Temple's bound for BH⁵⁺ as a diatomic

Nuclei 1,2, of charges 5, 1, are fixed on the z axis at 0 and 3. An electron in ℝ³, at distances r₁, r₂ from them, has H = −½Δ − 5/r₁ − 1/r₂ in atomic units. We enclose its ground energy E from a trial function's mean ⟨H⟩ and variance σ².

Bounds are rounded outwards (lower ones down, upper ones up), and gaps come from the printed numbers. Each basis's ⟨H⟩ and Eckart's numerator are rounded up, and ρ and Eckart's denominator down.

The point group is C∞v, and no two sites are equivalent. The distances, which the sums use unrounded, are
site | to 1 | to 2 | others' charge/distance, summed | ⟨H⟩ in its 1s orbital
1 | 0 | 3 | 0.333 | −12.8
2 | 3 | 0 | 1.67 | −2.15

The ground state has no node, so the group leaves it unchanged, and all trial functions below are invariant too. If ρ is at most the next level of that symmetry, then ⟨(H−E)(H−ρ)⟩ ≥ 0, so E ≥ ⟨H⟩ − σ²/(ρ − ⟨H⟩) once ⟨H⟩ < ρ. Birman–Schwinger with N Sturmian shells on each of the 2 sites and a bounded tail certifies these floors under the first three such levels:
N | lowest | second | third | time
2 | −14.3 | −4.02 | −4.02 | 30 ms
4 | −13.6 | −3.71 | −3.65 | 10 ms
6 | −13.3 | −3.64 | −3.51 | 30 ms
8 | −13.1 | −3.60 | −3.47 | 40 ms
12 | −13.0 | −3.57 | −3.43 | 80 ms
20 | −12.87 | −3.549 | −3.411 | 0.3 s
So take ρ = −3.55.

As a first trial function u, add up
3e^(−2.5r₁²) + 10e^(−12r₁²) + 8e^(−80r₁²).
With T = −½Δ and V = T − H, normalized u has ⟨T⟩ = 11.60, ⟨V⟩ = 24.30, ‖Tu‖² = 533, 2⟨Tu,Vu⟩ = 1365 and ⟨V²⟩ = 1129. So ⟨H⟩ is in [−12.71, −12.70] and σ² = ‖Hu‖² − ⟨H⟩² ≈ 533 − 1365 + 1129 − 161, from unrounded integrals, is at most 136, which gives E ≥ −12.71 − 136/9.15 ≥ −27.6.

Now give each site Gaussians with exponents 0.6×2.5ʲ, j = 0–31 for s, 1–10 for p, 1–6 for d and 2–4 for f, and keep their combinations of that symmetry; the interval integrals take 1.3 s. Temple uses the Ritz vector, and Lehmann's bound is Temple's maximized over the basis, which grows in j or in angular momentum, whichever gives the smaller σ². The split is the percentage of σ² within 0.025 of a site, from 0.025 to 0.25, and beyond 0.25 (uncertified).
basis | size | ⟨H⟩ | σ² ≤ | split | Temple | Lehmann | its gap/(−E)
s, j≤3 | 8 | −11.71 | 158 | 41/52/7 | −31.1 | −13.7 | 16%
s, j≤6 | 14 | −12.800 | 115 | 88/12/<1 | −25.24 | −13.63 | 6.5%
s, j≤10 | 22 | −12.833 | 22.8 | 100/<1/<1 | −15.29 | −13.46 | 4.9%
s, j≤15 | 32 | −12.833 | 2.38 | 100/<1/<1 | −13.09 | −13.03 | 1.5%
s, j≤20 | 42 | −12.8333 | 0.244 | 99/<1/1 | −12.860 | −12.859 | 0.20%
s, j≤25 | 52 | −12.83331 | 0.0267 | 92/1/7 | −12.8362 | −12.8362 | 0.023%
s, j≤31 | 64 | −12.833312 | 0.00388 | 42/9/49 | −12.83373 | −12.83372 | 0.0032%
sp, j≤31 | 84 | −12.833356 | 0.00339 | 48/9/43 | −12.83373 | −12.83371 | 0.0028%
spd, j≤31 | 96 | −12.833357 | 0.00338 | 48/9/43 | −12.83373 | −12.83371 | 0.0028%
spdf, j≤31 | 102 | −12.833357 | 0.00338 | 48/9/43 | −12.83373 | −12.83371 | 0.0028%
In the last row Temple's bound is 0.00338/9.28 ≈ 0.00036 under ⟨H⟩, and beats the Sturmian floor −12.87.

Raising the top exponent from 558794 to 5.5×10⁷ divides σ² by 9.8 and lifts Temple's bound by 0.23, while the unrounded ⟨H⟩ moves by 2×10⁻⁷. In the row s, j≤3, Lehmann's vector cuts Temple's error, measured from −12.833357, 21-fold although only 14% of it is the wanted state; 78% is the last row's second Ritz state, at −3.47.

Leaving out some of the 102 functions moves the two unrounded bounds as follows:
left out | ⟨H⟩ rises by | Lehmann falls by
j>10 | 0.00015 | 0.58
exponents up to 1.5 | 0.023 | 0.0054
p | 4.4×10⁻⁵ | 8.8×10⁻⁶
d | 7.2×10⁻⁷ | 4.6×10⁻⁷
f | 2.2×10⁻⁸ | 1.8×10⁻⁸
those on {1} | 11 | no bound is left
those on {2} | 2.4×10⁻⁷ | 6.2×10⁻⁸

With ρ = −4.02 from N = 2, Temple's last gap would be 0.00038 in place of 0.00036. Lehmann's method with two levels under ρ = −3.42 gives E ≥ −12.83371, no gain. Its floor for the second level of this symmetry is no better than the Sturmian one, which, with the second Ritz value, puts that level in [−3.549, −3.466], which is [9.284, 9.368] above E. By Eckart's inequality, at most (⟨H⟩ − E)/(ρ − E) ≤ 0.00036/9.28 ≤ 3.9×10⁻⁵ of the last Ritz vector's squared norm lies outside the true state. Altogether −12.83371 ≤ E ≤ −12.833357.